The spin of five strongly repelling electrons on a seven-site cluster with nine bonds

The seven sites have one orbital each, and the nine bonds are 1–2–3–4–5–6, 1–7, 2–7, 3–6 and 3–7. The Hamiltonian is H = −t Σ hᵢⱼ + U Σ nᵢ↑nᵢ↓, where hᵢⱼ = Σσ (c†ᵢσ cⱼσ + h.c.) hops along a bond. Here t = 1, so energies are in units of t.

This finite Hubbard model holds five electrons, and E(S) is its lowest energy with total spin S. Which spin does the ground state have at large U, and from which U on can that be proved?

Each U that suffices for the proof is rounded up, as are bounds marked ≤. Ratios come from the printed numbers.

The one-electron levels are −2.80027, −1.62946, 0 (twice), 1, 1.15729 and 2.27244. The fully polarized state fills the lowest five, for an energy of −3.4297 at any U. Let T be the hopping, P project on states with no doubly occupied site, and Q = 1 − P. At U = ∞ only PTP is left.

S | multiplets in P | in Q | lowest of T | lowest of PTP
1/2 | 105 | 385 | −8.8595 | −4.1851
3/2 | 84 | 140 | −7.2300 | −4.3664
5/2 | 21 | 0 | −3.4297 | −3.4297

The quartet wins at U = ∞, and since that state feels no repulsion, its energy E* ≈ −4.3664 is an upper bound at every U. For another spin, let γ be the height of PTP above E*, and κ the depth of T below E*, so that Q(H − E*)Q ≥ U − κ. With B = QTP, the Schur complement shows that this spin lies above E* once U > κ + ‖B(PTP − E*)⁻¹B†‖, and more crudely once U > κ + ‖B‖²/γ. For S = 1/2 the crude value is about 4.4931 + 19.78/0.1813. Keeping all of QHQ gives the exact U at which the spin passes E*. Each value is rounded up and verified (0.1 s in all), and covers every larger U. S = 5/2 has no states in Q, and stays above E*.

S | κ | γ | ‖B‖² | U that suffices: crude | with the resolvent | with all of QHQ
1/2 | 4.4931 | 0.1813 | 19.78 | 114 | 86.7 | 80.4

So the ground state is a quartet for every U ≥ 80.4. The crude test asks for 1.42 times that, and the resolvent for 1.08 times. The quartet's own energy is lower at finite U, and an upper bound found at one U holds for all smaller U. Using it in place of E* extends the proof a step at a time.

from U | E(3/2) ≤ | first other spin to reach it | proved down to U
80.4 | −4.4962 | 1/2 | 46.3
46.3 | −4.5879 | 1/2 | 35.4
35.4 | −4.6523 | 1/2 | 30.3
30.3 | −4.6973 | 1/2 | 27.6
27.6 | −4.7272 | 1/2 | 26.1
26.1 | −4.7463 | 1/2 | 25.2

Together these prove S = 3/2 for all U ≥ 25.2, and one more step would gain under 3%. Uncertified values of E(S) − E*, for the spins that depend on U, are:

U | S = 1/2 | S = 3/2
2 | −3.136 | −2.065
5 | −1.975 | −1.385
10 | −1.117 | −0.865
20 | −0.518 | −0.484
50 | −0.107 | −0.206
100 | 0.035 | −0.105
200 | 0.108 | −0.053

Other electron numbers N < 7 go the same way. Near ties at U = ∞ are left undecided.

N | E* | other S | κ | γ | ‖B‖² | U with the resolvent | with all of QHQ
2 | −4.5948 (S = 0) | 1 | −0.1651 | 0.1651 | 0.00 | 0 | 0
3 | −5.3677 (S = 1/2) | 3/2 | −0.9380 | 0.9380 | 0.00 | 0 | 0
4 | −5.4340 (S = 0) | 1 | 1.7960 | 0.3251 | 13.27 | 30 | 24.7
4 | the same | 2 | −1.0043 | 1.0043 | 0.00 | 0 | 0
6 | −2.610 (S = 1 or 2, within 0.01) | – | – | – | – | – | –